Anticommutation bounds for the Kitaev model in a field on a 13-site fragment of the face-centred cubic lattice

With Pauli matrices X, Y, Z on 13 sites, H is the sum of
XᵢXⱼ on i–j = 2–4, 3–5, 6–9, 7–11, 8–12, 10–13
YᵢYⱼ on i–j = 1–4, 5–10, 6–8, 7–13, 9–12
2ZᵢZⱼ on i–j = 2–5, 4–9, 6–12, 7–10, 11–13
−2Zᵢ on every site
Bound its lowest eigenvalue E₀.

Bounds, including those on the stars' eigenvalues, are rounded outwards (lower ones down, upper ones up). Percentages come from the printed bounds.

The 29 terms alone give E₀ ≥ −11×1 − 18×2 = −47. If strings P anticommute in pairs, (Σ cP)² = Σ c². Split H into such groups, and add up their minima:
  X₂X₄ + Y₁Y₄ + 2Z₄Z₉ ≥ −√6
  X₃X₅ + Y₅Y₁₀ − 2Z₅ ≥ −√6
  X₆X₉ + Y₆Y₈ − 2Z₆ ≥ −√6
  X₇X₁₁ + Y₇Y₁₃ − 2Z₇ ≥ −√6
  X₈X₁₂ + Y₉Y₁₂ − 2Z₁₂ ≥ −√6
  X₁₀X₁₃ − 2Z₁₃ ≥ −√5
  the 12 terms left, one by one, ≥ −24
So E₀ ≥ −5×√6 − √5 − 12×2 ≥ −38.484.

Halving some terms between two groups does better:
  0.5X₂X₄ + 0.5Y₁Y₄ + 2Z₄Z₉ ≥ −√4.5
  0.5X₂X₄ + 0.5Y₁Y₄ − 2Z₄ ≥ −√4.5
  0.5X₃X₅ + 0.5Y₅Y₁₀ + 2Z₂Z₅ ≥ −√4.5
  0.5X₃X₅ + 0.5Y₅Y₁₀ − 2Z₅ ≥ −√4.5
  0.5X₆X₉ + 0.5Y₆Y₈ − 2Z₆ ≥ −√4.5
  0.5X₆X₉ + 0.5Y₉Y₁₂ − 2Z₉ ≥ −√4.5
  0.5X₇X₁₁ + 0.5Y₇Y₁₃ + 2Z₇Z₁₀ ≥ −√4.5
  0.5X₇X₁₁ − 2Z₇ ≥ −√4.25
  0.5X₈X₁₂ + 0.5Y₆Y₈ + 2Z₆Z₁₂ ≥ −√4.5
  0.5X₈X₁₂ + 0.5Y₉Y₁₂ − 2Z₁₂ ≥ −√4.5
  0.5X₁₀X₁₃ + 0.5Y₇Y₁₃ + 2Z₁₁Z₁₃ ≥ −√4.5
  0.5X₁₀X₁₃ − 2Z₁₀ ≥ −√4.25
  the 6 terms left, one by one, ≥ −12
So E₀ ≥ −10×√4.5 − 2×√4.25 − 6×2 ≥ −37.337.

Or split H into stars, each with the field on a site and half of each of its bonds. Their lowest eigenvalues are at least −2.062 for {1,3}, −3.042 for {2,11}, −3.083 for {4,5,6,7,9,10,12,13} and −2.122 for {8}, so E₀ ≥ −36.994.

From above, take a stabilizer state with Z₁ = Z₃ = Z₅ = Z₈ = Z₉ = Z₁₀ = Z₁₁ = Z₁₂ = +1 and X₂X₄ = Y₇Y₁₃ = Z₆Z₁₂ = −1. Then Z₆ = Z₆Z₁₂·Z₁₂ = −1 (frustrated). The other 17 terms average 0, as each anticommutes with one of these (X₃X₅ with Z₃, X₆X₉ with Z₉, X₇X₁₁ with Z₁₁, X₈X₁₂ with Z₈, X₁₀X₁₃ with Z₁₀, Y₁Y₄ with Z₁, Y₅Y₁₀ with Z₅, Y₆Y₈ with Z₈, …). So E₀ ≤ −9×2 − 2×1 + 2 = −18.

A Lanczos vector on 8192 states certifies E₀ ≤ −20.58170. Relative to that upper bound, the groups are 81% off, the stars 80% and the stabilizer state 13%. A moment bound minimizes ⟨H⟩ requiring only ⟨O†O⟩ ≥ 0, for O in the span of 1 and:
  the 39 single Paulis (139 moments after symmetry): E₀ ≥ −27.500, 34% off
  the 29 terms, knowing only which anticommute (Lovász): E₀ ≥ −36.943, 79% off
  the terms, with their true products (371 moments): E₀ ≥ −21.186, 2.9% off
  + all strings on a site or bond (1753 moments, 2 s): E₀ ≥ −20.629, 0.23% off
  + products of touching terms (2467 moments, 7 s): E₀ ≥ −20.595, 0.065% off

Uncertified means of each type of term:
term | Lovász | last relaxation | a ground state
XX | −0.172 | −0.512 | −0.512
YY | −0.165 | −0.452 | −0.449
ZZ | −0.973 | 0.149 | 0.164
Z | 0.975 | 0.644 | 0.650